Critical couplings of the finite-range well r⁴, from Birman–Schwinger traces

In the continuum in three dimensions, H = −∇² − g v(r) (ħ = 1, mass ½), with v(r) = r⁴ for r < 1 and v = 0 beyond. Bound states with ℓ = 0 appear at couplings g₁ < g₂ < …. Bound the first two from the sums Tₙ = Σⱼ gⱼ⁻ⁿ, then repeat for ℓ = 1 and for ℓ = 2.

Bounds are rounded outwards (lower ones down, upper ones up). Percentages come from the printed numbers.

At zero energy the radial function is f, with f″ + 2f′/r = −g v f and f(0) = 1. It joins 1/r at r = 1 when the Jost function D(g) = f(1) + f′(1) vanishes. In f = Σ(−g)ⁿfₙ, with f₀ = 1, the step from v fₙ to fₙ₊₁ turns r^p into r^(p+2)/((p + 2)(p + 3)). With D = Σ(−g)ⁿdₙ, so that dₙ₊₁ = ∫₀¹ r v fₙ dr:

v f₀ = r⁴
f₁ = r⁶/42
d₁ = 1/6 ≈ 0.1666667
v f₁ = r¹⁰/42
f₂ = r¹²/6552
d₂ = 1/504 ≈ 0.001984127
v f₂ = r¹⁶/6552
f₃ = r¹⁸/2240784
d₃ = 1/117936 ≈ 8.479175×10⁻⁶
d₄ = 1/53778816

Decimals are shown rounded, and later steps use unrounded values. D is the determinant Π(1 − g/gⱼ) of a positive kernel, so T₁ = d₁, T₂ = d₁T₁ − 2d₂, and so on by Newton's identities:

T₂ = 1/36 − 1/252 = 1/42 ≈ 0.02380952
T₃ = 1/252 − 1/3024 + 1/39312 = 1/273 ≈ 0.003663004
T₄ = 1/1638 − 1/21168 + 1/707616 − 1/13444704 = 41/72618 ≈ 0.0005645983

Positivity means Tₙ^(−1/n) < g₁ < Tₙ₋₁/Tₙ. By Bonferroni's inequalities, the first zero of D cut off at order n is a lower bound for odd n and an upper one for even n. A validated node count gives 6.48732196 < g₁ < 6.48732197, and brackets give each printed bound's relative error, from the middle of that interval.

n | Tₙ^(−1/n) | Tₙ₋₁/Tₙ | zero at order n
1 | 6.00 (7.5%) | none | 6.00 (7.5%)
2 | 6.4807 (0.10%) | 7.00 (7.9%) | 6.504 (0.26%)
3 | 6.48715 (0.0027%) | 6.500 (0.20%) | 6.48709 (0.0036%)
4 | 6.4873168 (0.000080%) | 6.48781 (0.0075%) | 6.4873240 (0.000031%)

Four traces also define a 2×2 Ritz problem, (T₁ − gT₂)(T₃ − gT₄) = (T₂ − gT₃)², or g² − 273g + 1729 = 0. Its roots G₁ ≈ 6.487501 and G₂ ≈ 266.51 give g₁ ≤ 6.48751, 2.6 times closer than T₃/T₄, and g₂ ≤ 267. Taking G₂⁻⁴ ≈ 1.98×10⁻¹⁰ out of T₄ raises that trace's bound from 6.4873168 to g₁ ≥ 6.4873173, which removes 9.7% of its error. Taking G₁⁻² ≈ 0.023760 out of T₂ gives g₂ ≥ 142, which is 7.8% below the node count's g₂ ≈ 153.98.

For ℓ = 1, the divisor is (p + 2)(p + 5) and D = f(1) + f′(1)/3:
v f₀ = r⁴
f₁ = r⁶/54
d₁ = 1/18 ≈ 0.05555556
v f₁ = r¹⁰/54
f₂ = r¹²/9720
d₂ = 1/1944 ≈ 0.0005144033
v f₂ = r¹⁶/9720
f₃ = r¹⁸/3674160
d₃ = 1/524880 ≈ 1.905197×10⁻⁶
d₄ = 1/264539520
T₂ = 1/324 − 1/972 = 1/486 ≈ 0.002057613
T₃ = 1/8748 − 1/34992 + 1/174960 = 1/10935 ≈ 0.00009144947
T₄ = 1/196830 − 1/944784 + 1/9447840 − 1/66134880 = 17/4133430 ≈ 4.112807×10⁻⁶
Then g² − 405g + 8505 = 0, so 22.20581 ≤ g₁ ≤ 22.219 and, from T₂, 176 ≤ g₂ ≤ 383.

For ℓ = 2, the divisor is (p + 2)(p + 7) and D = f(1) + f′(1)/5:
v f₀ = r⁴
f₁ = r⁶/66
d₁ = 1/30 ≈ 0.03333333
v f₁ = r¹⁰/66
f₂ = r¹²/13464
d₂ = 1/3960 ≈ 0.0002525253
v f₂ = r¹⁶/13464
f₃ = r¹⁸/5574096
d₃ = 1/1211760 ≈ 8.252459×10⁻⁷
d₄ = 1/668891520
T₂ = 1/900 − 1/1980 = 1/1650 ≈ 0.0006060606
T₃ = 1/49500 − 1/118800 + 1/403920 = 1/70125 ≈ 0.00001426025
T₄ = 1/2103750 − 1/6534000 + 1/36352800 − 1/167222880 = 61/177416250 ≈ 3.438242×10⁻⁷
Then g² − 561g + 21505 = 0, so 41.2971 ≤ g₁ ≤ 41.387 and, from T₂, 212 ≤ g₂ ≤ 520.

In these two cases node counts give g₁ ≈ 22.20661 and 41.3048, and g₂ ≈ 199.86 and 248.70, so g₂/g₁ goes from 23.7 to 9.00 and 6.02. Bargmann's 1/T₁ now falls short of g₁ by 19% and 27%, and T₂^(−1/2) by 0.73% and 1.7%. Since 41.387 < 142, the first ℓ = 2 level binds before the second ℓ = 0 level.